Ising model on the tetragonal lattice of chains, with J₁, J₂, J₃, J₄, J₅ and J₅′

The infinite tetragonal lattice of chains consists of the integer points (x, y, z), with metric R² = 3x² + 3y² + z². Each site has a spin σ = ±1, and H = Σ J σᵢσⱼ, counting each pair once, with couplings labelled by symmetry class.

class | R² | example | pairs per site
1 | 1 | (0,0,0) to (0,0,1) | 1
2 | 3 | (0,0,0) to (1,0,0) | 2
3 | 4 | (0,0,0) to (1,0,1), Δz = ±1 | 4
4 | 6 | (0,0,0) to (1,1,0) | 2
5 | 7 | (0,0,0) to (1,0,2), Δz = ±2 | 4
5′ | 7 | (0,0,0) to (1,1,1), Δz = ±1 | 4

Bound the ground-state energy per site, E₀, for (J₁, J₂, J₃, J₄, J₅, J₅′) = (6, 2, 1, −1, −1, −1), (5, −3, 1, 4, 5, 1), (−6, 1, 1, 1, 1, 1), (3, 1, −2, 1, 1, −3) and (10, 1, −1, 2, 1, 1).

With spatial averages C = ⟨σᵢσⱼ⟩, the energy per site is E = J₁C₁ + 2J₂C₂ + 4J₃C₃ + 2J₄C₄ + 4J₅C₅ + 4J₅′C₅′. An inequality that holds in every state of a small cluster can be averaged over all the cluster's symmetry images. That makes it a linear constraint on these moments in any configuration, periodic or not. Below, a, b, c, … are the values on a cluster's sites, in order, and brackets give the classes of their pairs. Each step adds a constraint that the last optimum violates, and minimizes E again. The steps were picked from a wider search, with the final certificate known.

For (6, 2, 1, −1, −1, −1), E = 6C₁ + 4C₂ + 4C₃ − 2C₄ − 4C₅ − 4C₅′. Term by term, E ≥ −24 at the moments (C₁, C₂, C₃, C₄, C₅, C₅′) = (−1, −1, −1, 1, 1, 1).
On the right triangle a (0,0,0), b (1,0,0), c (0,0,1) [ac in class 1; ab in 2; bc in 3], ⟨(a+b+c)²⟩ = 3 + 2C₁ + 2C₂ + 2C₃ ≥ 1, as the sum is odd, so L₁ = 1 + C₁ + C₂ + C₃ ≥ 0. It was −2 at the last optimum; now linear programming gives E ≥ −16 at (−1, −1, 1, 1, 1, 1).
On the right triangle a (0,0,0), b (1,1,0), c (0,0,1) [ac in 1; ab in 4; bc in 5′], (a−b+c)² ≥ 1 gives L₂ = 1 + C₁ − C₄ − C₅′ ≥ 0. It was −2; now E ≥ −12 at (−1, −1, 1, −1, 1, 1).
On (1,0,0), (0,1,0), (0,0,2) [ab in 4; ac, bc in 5], (a+b−c)² ≥ 1 gives L₃ = 1 + C₄ − 2C₅ ≥ 0. It was −2, but (1, −1, −1, 1, 1, 1) still reaches −12.
On (0,0,0), (0,0,1), (1,0,2) [ab in 1; bc in 3; ac in 5], (b+c−a)² ≥ 1 gives L₄ = 1 − C₁ + C₃ − C₅ ≥ 0. It was −2; now E ≥ −52/5 at (1/5, −1, −1/5, 1/5, 3/5, 1).
On (0,0,0), (0,1,0), (1,0,1) [ab in 2; ac in 3; bc in 5′], (a+b−c)² ≥ 1 gives L₅ = 1 + C₂ − C₃ − C₅′ ≥ 0. It was −4/5; now E ≥ −10 at (0, −1, 0, 1, 1, 0).
The certificate is E + 10 = (7/2)L₁ + (7/2)L₂ + (3/2)L₃ + L₄ + (1/2)L₅, in which no term is negative. From above, a search of periodic cells suggests σ = −1 only where 2x + 2y + z ≡ 0, 1 mod 4 (4-site cell). Per cell 2 of 4, 8 of 8, 8 of 16, 0 of 8, 0 of 16 and 8 of 16 pairs are antiparallel, which matches the optimum, so E₀ = −10.
Relative to the ordering energy (a uniformly random configuration’s energy minus this one’s), 10, the gap went 140%, 60%, 20%, 20%, 4.0%, 0, and dropping one constraint reopens it to 60% (L₁), 60% (L₂), 20% (L₃), 20% (L₄) or 4.0% (L₅). For general couplings the multipliers are (J₁ + 12J₃ + 8J₄ + 8J₅ − 12J₅′)/4 on L₁, (J₁ − 4J₃ − 8J₄ − 8J₅ + 4J₅′)/4 on L₂, (J₁ − 4J₃ − 8J₅ + 4J₅′)/4 on L₃, (4J₃ − J₁ − 4J₅′)/2 on L₄, (4J₃ + 8J₄ + 8J₅ − J₁ − 20J₅′)/4 on L₅ and 2J₂ − 4J₃ − 4J₄ − 4J₅ + 8J₅′ on (1 + C₂). Varying J₂ alone, the proof holds for J₂ ≥ 2.

For (5, −3, 1, 4, 5, 1), E = 5C₁ − 6C₂ + 4C₃ + 8C₄ + 20C₅ + 4C₅′. With L₁ to L₅, E ≥ −47 at (−1, 1, −1, −1, −1, −1).
On the sites of L₃, (a+b+c)² ≥ 1 gives L₆ = 1 + C₄ + 2C₅ ≥ 0. It was −2; now E ≥ −31 at (−1, 1, −1, 1, −1, −1).
On (0,0,0), (0,1,1), (1,0,2) [ab in 3; ac in 5; bc in 5′], (a+b+c)² ≥ 1 gives L₇ = 1 + C₃ + C₅ + C₅′ ≥ 0. It was −2; now E ≥ −23 at (−1, 1, −1, −1, 0, 0).
On (0,0,0), (1,0,0), (0,1,0) [ab, ac in 2; bc in 4], (b+c−a)² ≥ 1 gives L₈ = 1 − 2C₂ + C₄ ≥ 0. It was −2, but (−1, 1, 1, 1, −1, −1) still reaches −23.
On the sites of L₁, (a−b+c)² ≥ 1 gives L₉ = 1 + C₁ − C₂ − C₃ ≥ 0. It was −2; now E ≥ −20 at (−1, 1/2, −1/2, 0, −1/2, 0).
On the sites of L₄, (a+b+c)² ≥ 1 gives L₁₀ = 1 + C₁ + C₃ + C₅ ≥ 0. It was −1; now E ≥ −18 at (0, 1, 0, 1, −1, 0).
The certificate is E + 18 = (1/2)L₂ + (27/4)L₆ + (9/2)L₇ + (7/4)L₈ + (5/2)L₉ + 2L₁₀. Take σ = −1 only where z ≡ 0, 1 mod 4 (4-site cell). Per cell 2 of 4, 0 of 8, 8 of 16, 0 of 8, 16 of 16 and 8 of 16 pairs are antiparallel, which matches the optimum, so E₀ = −18.
Relative to the ordering energy, 18, the gap went 161%, 72%, 28%, 28%, 11%, 0, and dropping one constraint reopens it to 69% (L₆), 22% (L₇), 14% (L₈), 28% (L₉) or 11% (L₁₀). Dropping just L₂ costs nothing. The simpler choice of σ = −1 only where x + y + z ≡ 0 mod 2 (2-site cell) has moments (−1, −1, 1, 1, −1, −1), so the certificate's nonzero term is L₈ = 4, and it lies (7/4)·4 = 7 above the lower bound.

For (−6, 1, 1, 1, 1, 1), E = −6C₁ + 2C₂ + 4C₃ + 2C₄ + 4C₅ + 4C₅′. With L₁ to L₁₀, E ≥ −14 at (1, −1, 0, −1, 0, −1).
On the sites of L₅, (a+b+c)² ≥ 1 gives L₁₁ = 1 + C₂ + C₃ + C₅′ ≥ 0. It was −1; now E ≥ −12 at (1, 0, 0, −1, 0, −1).
The certificate is E + 12 = (3/2)L₆ + L₇ + (1/2)L₈ + 3L₁₁ + 6(1 − C₁). Take σ = −1 only where y ≡ 0 mod 2 (2-site cell). Per cell 0 of 2, 2 of 4, 4 of 8, 4 of 4, 4 of 8 and 8 of 8 pairs are antiparallel, which matches the optimum, so E₀ = −12.
Relative to the ordering energy, 12, the gap went 17%, 0, and dropping one constraint reopens it to 17% (L₆), 17% (L₇) or 17% (L₁₁). Dropping just L₈ costs nothing. For general couplings the multipliers are 4J₃ − 4J₅′ on L₄, (J₂ + 2J₃ + 2J₄ + 2J₅ − 4J₅′)/2 on L₆, 2J₃ + 2J₅ − J₂ − 2J₄ on L₇, (2J₄ + 4J₅′ − J₂ − 2J₃ − 2J₅)/2 on L₈, J₂ − 2J₃ + 2J₄ − 2J₅ + 4J₅′ on L₁₁ and 4J₅′ − J₁ − 4J₃ on (1 − C₁). Varying J₅′ alone, the proof holds for 3/4 ≤ J₅′ ≤ 1. Below 3/4 the structure is beaten by σ = −1 only where x + y ≡ 0 mod 2 (2-site cell), with moments (1, −1, −1, 1, −1, 1).

For (3, 1, −2, 1, 1, −3), E = 3C₁ + 2C₂ − 8C₃ + 2C₄ + 4C₅ − 12C₅′. With L₁ to L₁₁, E ≥ −17 at (−1, 0, 0, −1, 0, 1).
The certificate is E + 17 = 3L₂ + 8L₅ + 2L₆ + 3L₈ + (1 − C₅′). Take σ = −1 only where y + z ≡ 0 mod 2 (2-site cell). Per cell 2 of 2, 2 of 4, 4 of 8, 4 of 4, 4 of 8 and 0 of 8 pairs are antiparallel, which matches the optimum, so E₀ = −17.
Relative to the ordering energy, 17, dropping one constraint reopens the gap to 59% (L₅) or 16% (L₆). Dropping just L₂ or L₈ costs nothing. The simpler choice of σ = +1 everywhere has moments (1, 1, 1, 1, 1, 1), so the certificate's nonzero term is L₆ = 4, and it lies 2·4 = 8 above the lower bound.

For (10, 1, −1, 2, 1, 1), E = 10C₁ + 2C₂ − 4C₃ + 4C₄ + 4C₅ + 4C₅′. With L₁ to L₁₁, E ≥ −24 at (−1, −1, 1, −1, 0, −1).
On the sites of L₈, (a+b+c)² ≥ 1 gives L₁₂ = 1 + 2C₂ + C₄ ≥ 0. It was −2; now E ≥ −20 at (−1, −1, 1, 1, −1, −1).
The certificate is E + 20 = 2L₆ + 2L₉ + 2L₁₂ + 8(1 + C₁) + 2(1 − C₃) + 4(1 + C₅′). Take σ = −1 only where x + y + z ≡ 0 mod 2 (2-site cell). Per cell 2 of 2, 4 of 4, 0 of 8, 0 of 4, 8 of 8 and 8 of 8 pairs are antiparallel, which matches the optimum, so E₀ = −20.
Relative to the ordering energy, 20, the gap went 20%, 0, and dropping one constraint reopens it to 10% (L₉) or 20% (L₁₂). Dropping just L₆ costs nothing. As C₄ = 1 + 2L₉ + L₁₂ − 2(1 + C₁) − 2(1 − C₃), and C₄ ≤ 1 always, any configuration within ε of E₀ has 1 − ε ≤ C₄ ≤ 1.

The searches whose results were kept took 0.02 s, with candidate clusters and inequalities already listed.